A quantum Hall bilayer at total filling 1/2 of bilayer graphene's N = 2 Landau level, with bare Coulomb repulsion

Spin-polarized electrons, half in each of two infinite planes, are confined to bilayer graphene's N = 2 Landau level, at total filling ν = 1/2, with no tunnelling. Lengths are in magnetic lengths ℓ, and energies in e²/ℓ. The pair potential is v(r) = 1/r, with transform v̂(k) = 2π/k. The level's form factor is F = 1 − (1/2)x + (1/16)x², with x = k². Between the layers it is v_o = v(√(r² + d²)), for separations d = 0.3, 0.6 and 3. We bound ε, the least interaction energy per particle less the uniform mean field, in this projected model.

Bounds are rounded outwards: lower ones and their terms down, and upper ones (the trial states' energies) up. Gaps and percentages come from the printed numbers.

A particle has on average aₘ ≥ 0 partners of relative angular momentum m in its own layer, and bₘ ≥ 0 in the other. The guiding centres Rⱼ have three nonnegative structure factors s = ⟨|Σⱼσⱼ exp(ik·Rⱼ)|²⟩/N, averaged over angles. In s₊, σ = 1 and the mean density's peak is removed; in s₋, σ = ±1 by layer; and in sₓ, σ flips the layer. With [f] = ∫s f exp(−x/2) dx, x = k² and Laguerre's Lₘ(x),

aₘ = 1/2 − 2(−1)ᵐ + ([Lₘ]₊ + [Lₘ]₋)/2, bₘ = 1/2 + ([Lₘ]₊ − [Lₘ]₋)/2, [Lₘ]ₓ = (−1)ᵐ(2 − bₘ).

The last relation holds because swapping a pair's labels is, by the statistics, swapping its positions. Likewise aₘ = 0 for even m. With U_± = F²(v̂ ± v̂_o)/(8π), ε = ε₀ + ([U₊]₊ + [U₋]₋)/2, where ε₀ = −½∫(U₊ + U₋) exp(−x/2) dx = −0.37453, rounded down. Since s ≥ 0, any W ≤ U has [W] ≤ [U], and any Y ≥ 0 has [Y] ≥ 0. A certificate is a W whose moment the constraints bound from below. Interval arithmetic proves each inequality for all x > 0.

d = 0.3.
W₊ = 0.029565L₀ + 0.015355L₁ + 0.011355L₂ − 0.000005L₃ + 0.00521L₄ + 0.0002L₅ = 0.06168 − 0.05989x + 0.0446x²/2 − 0.022835x³/6 + 0.00621x⁴/24 − 0.0002x⁵/120 ≤ U₊
W₋ = 0.027015L₀ + 0.015355L₁ + 0.009845L₂ + 0.000005L₃ + 0.00409L₄ + 0.00018L₅ = 0.05649 − 0.05232x + 0.0362x²/2 − 0.018165x³/6 + 0.00499x⁴/24 − 0.00018x⁵/120 ≤ U₋
Y = 0.00003L₀ + 0.00001L₂ − 0.00001L₃ + 0.00001L₄ − 0.00001L₅ = 0.00003 + 0.00002x − 0.00006x²/2 + 0.00007x³/6 − 0.00004x⁴/24 + 0.00001x⁵/120 ≥ 0

x | 0.5 | 1 | 1.5 | 2 | 3.4 | 3.8 | 4.7 | 5
U₊ | 0.3749 | 0.1377 | 0.0527 | 0.0183 | 0.0001 | 1×10⁻⁶ | 0.0002 | 0.0007
W₊ | 0.0369 | 0.0205 | 0.0105 | 0.0047 | 0.0001 | −0.0001 | 0.0001 | 0.0005
U₋ | 0.0396 | 0.0205 | 0.0096 | 0.0038 | 0.00003 | 4×10⁻⁷ | 0.0001 | 0.0002
W₋ | 0.0345 | 0.0194 | 0.0096 | 0.0033 | −0.0041 | −0.0049 | −0.0059 | −0.0058
Y | 0.00003 | 0.00003 | 0.00002 | 0.00002 | 0.00002 | 0.00003 | 0.0001 | 0.0001

So [W₊]₊ + [W₋]₋ − [Y]ₓ = 0.11184 − 0.12336ν + 0.00258b₀ + 0.03071a₁ + 0.00152b₂ + 0.00113b₄ + 0.00038a₅ + 0.00003b₅, and ε ≥ −0.3746 + 0.0250 = −0.3496.

d = 0.6.
W₊ = 0.04955L₀ + 0.0257L₁ + 0.01715L₂ + 0.0013L₃ + 0.0066L₄ + 0.00065L₅ = 0.10095 − 0.09355x + 0.06715x²/2 − 0.0342x³/6 + 0.00985x⁴/24 − 0.00065x⁵/120 ≤ U₊
W₋ = 0.04555L₀ + 0.0257L₁ + 0.01615L₂ + 0.0014L₃ + 0.0059L₄ + 0.00055L₅ = 0.09525 − 0.08855x + 0.06125x²/2 − 0.0305x³/6 + 0.00865x⁴/24 − 0.00055x⁵/120 ≤ U₋
Y = 0.0003L₀ + 0.0001L₂ − 0.0001L₃ + 0.0001L₄ − 0.0001L₅ = 0.0003 + 0.0002x − 0.0006x²/2 + 0.0007x³/6 − 0.0004x⁴/24 + 0.0001x⁵/120 ≥ 0

x | 0.5 | 1 | 1.6 | 2.9 | 3.5 | 5.6 | 8.5 | 8.8
U₊ | 0.3428 | 0.1225 | 0.0376 | 0.0011 | 0.00004 | 0.0034 | 0.1612 | 0.2042
W₊ | 0.0619 | 0.0357 | 0.0165 | 0.0009 | −0.0008 | 0.0028 | 0.1331 | 0.1688
U₋ | 0.0717 | 0.0357 | 0.0136 | 0.0005 | 0.00002 | 0.0021 | 0.1135 | 0.1453
W₋ | 0.0580 | 0.0326 | 0.0135 | −0.0034 | −0.0058 | −0.0037 | 0.1115 | 0.1430
Y | 0.0003 | 0.0003 | 0.0002 | 0.0002 | 0.0003 | 0.0007 | 0.0019 | 0.0024

So [W₊]₊ + [W₋]₋ − [Y]ₓ = 0.1698 − 0.2019ν + 0.0043b₀ + 0.0514a₁ + 0.0011b₂ + 0.0027a₃ + 0.0008b₄ + 0.0012a₅ + 0.0002b₅, and ε ≥ −0.37453 + 0.03442 = −0.34011.

d = 3.
W₊ = 0.08085L₀ + 0.04465L₁ + 0.0268L₂ + 0.0057L₃ + 0.0082L₄ + 0.00115L₅ = 0.16735 − 0.1539x + 0.1046x²/2 − 0.05x³/6 + 0.01395x⁴/24 − 0.00115x⁵/120 ≤ U₊
W₋ = 0.08045L₀ + 0.04475L₁ + 0.0269L₂ + 0.0057L₃ + 0.0082L₄ + 0.00115L₅ = 0.16715 − 0.1542x + 0.1047x²/2 − 0.05x³/6 + 0.01395x⁴/24 − 0.00115x⁵/120 ≤ U₋
Y = 0.0001L₀ − 0.0001L₁ + 0.0001L₂ = 0.0001 − 0.0001x + 0.0001x²/2 ≥ 0

x | 0.5 | 1 | 1.9 | 2.2 | 4 | 6.6 | 6.7 | 10.2
U₊ | 0.2321 | 0.0830 | 0.0140 | 0.0070 | 0 | 0.0174 | 0.0201 | 0.4519
W₊ | 0.1025 | 0.0580 | 0.0139 | 0.0063 | −0.0058 | 0.0169 | 0.0195 | 0.4290
U₋ | 0.1824 | 0.0752 | 0.0136 | 0.0068 | 0 | 0.0174 | 0.0200 | 0.4518
W₋ | 0.1021 | 0.0575 | 0.0133 | 0.0057 | −0.0064 | 0.0169 | 0.0195 | 0.4310
Y | 0.0001 | 0.0001 | 0.0001 | 0.0001 | 0.0005 | 0.0016 | 0.0017 | 0.0043

So [W₊]₊ + [W₋]₋ − [Y]ₓ = 0.256 − 0.3347ν + 0.0005b₀ + 0.0894a₁ + 0.0114a₃ + 0.0023a₅, and ε ≥ −0.37453 + 0.04432 = −0.33021.

Upper bounds come from Hartree–Fock states. In a coherent one every electron is in the layers' even superposition, and in a staggered one each layer has its own shifted copy of the pattern.

State | d = 0.3 | d = 0.6 | d = 3
coherent uniform occupation | −0.172 | −0.1625 | −0.1271
coherent stripes | −0.292 (period 4.4) | −0.2780 (period 4.5) | −0.2191 (period 4.4)
coherent triangular Wigner crystal | −0.301 | −0.2860 | −0.2257
coherent triangular crystal of 2-particle bubbles | −0.298 | −0.2834 | −0.2234
coherent triangular crystal of 3-particle bubbles | −0.287 | −0.2741 | −0.2171
coherent triangular crystal of 4-particle bubbles | −0.272 | −0.2607 | −0.2082
staggered stripes | −0.283 (period 7.9) | −0.2725 (period 6.1) | −0.2648 (period 5)
staggered triangular Wigner crystal | −0.303 | −0.3029 | −0.3012
staggered square Wigner crystal | −0.306 | −0.3037 | −0.2987
staggered square crystal of 2-particle bubbles | −0.289 | −0.2781 | −0.2455

Optimized lower bounds follow, first from the pair constraints up to a given m, and last with one group of them left out.

Constraints | d = 0.3 | d = 0.6 | d = 3 | Time
s ≥ 0 alone | −0.375 | −0.3746 | −0.3746 | –
m ≤ 1 | −0.373 | −0.3723 | −0.3717 | 0.09 s
m ≤ 3 | −0.362 | −0.3551 | −0.3482 | 0.2 s
m ≤ 5 | −0.350 | −0.3388 | −0.3295 | 0.2 s
m ≤ 7 | −0.349 | −0.3380 | −0.3295 | 0.2 s
m ≤ 11 | −0.349 | −0.3377 | −0.3288 | 0.4 s
m ≤ 15 | −0.349 | −0.3377 | −0.3282 | 0.6 s
m ≤ 19 | −0.349 | −0.3377 | −0.3281 | 0.7 s
m ≤ 19 without the statistics' zeros | −0.349 | −0.3383 | −0.3289 | –
m ≤ 18 without aₘ ≥ 0 | −0.372 | −0.3712 | −0.3711 | –
m ≤ 19 without bₘ ≥ 0 | −0.351 | −0.3398 | −0.3283 | –
m ≤ 19 without sₓ ≥ 0 | −0.349 | −0.3377 | −0.3281 | –

With gaps relative to the best trial energy:
At d = 0.3, −0.349 ≤ ε ≤ −0.306 (14%).
At d = 0.6, −0.3377 ≤ ε ≤ −0.3037 (11%).
At d = 3, −0.3281 ≤ ε ≤ −0.3012 (8.9%).

The first amplitudes at the relaxations' optima are uncertified, and 0 means under 0.0005.

m | 0 | 1 | 2 | 3 | 4 | 5 | 6 | 7
pseudopotential Vₘ in a layer | 0.611 | 0.471 | 0.386 | 0.303 | 0.276 | 0.235 | 0.211 | 0.194
d = 0.3, Vₘ across | 0.547 | 0.435 | 0.360 | 0.298 | 0.265 | 0.233 | 0.210 | 0.194
d = 0.3, aₘ | 0 | 0 | 0 | 0.76 | 0 | 0.99 | 0 | 0.05
d = 0.3, bₘ | 0 | 0.18 | 0 | 3.94 | 0 | 0.23 | 0 | 0
d = 0.6, Vₘ across | 0.492 | 0.402 | 0.339 | 0.289 | 0.256 | 0.229 | 0.208 | 0.192
d = 0.6, aₘ | 0 | 0 | 0 | 0 | 0 | 1.37 | 0 | 3.50
d = 0.6, bₘ | 0 | 0.51 | 0 | 3.51 | 0 | 0 | 0 | 0
d = 3, Vₘ across | 0.257 | 0.236 | 0.218 | 0.203 | 0.190 | 0.179 | 0.169 | 0.161
d = 3, aₘ | 0 | 0 | 0 | 0 | 0 | 0.60 | 0 | 5.27
d = 3, bₘ | 0 | 0.10 | 2.58 | 0.55 | 0 | 0 | 0 | 0.23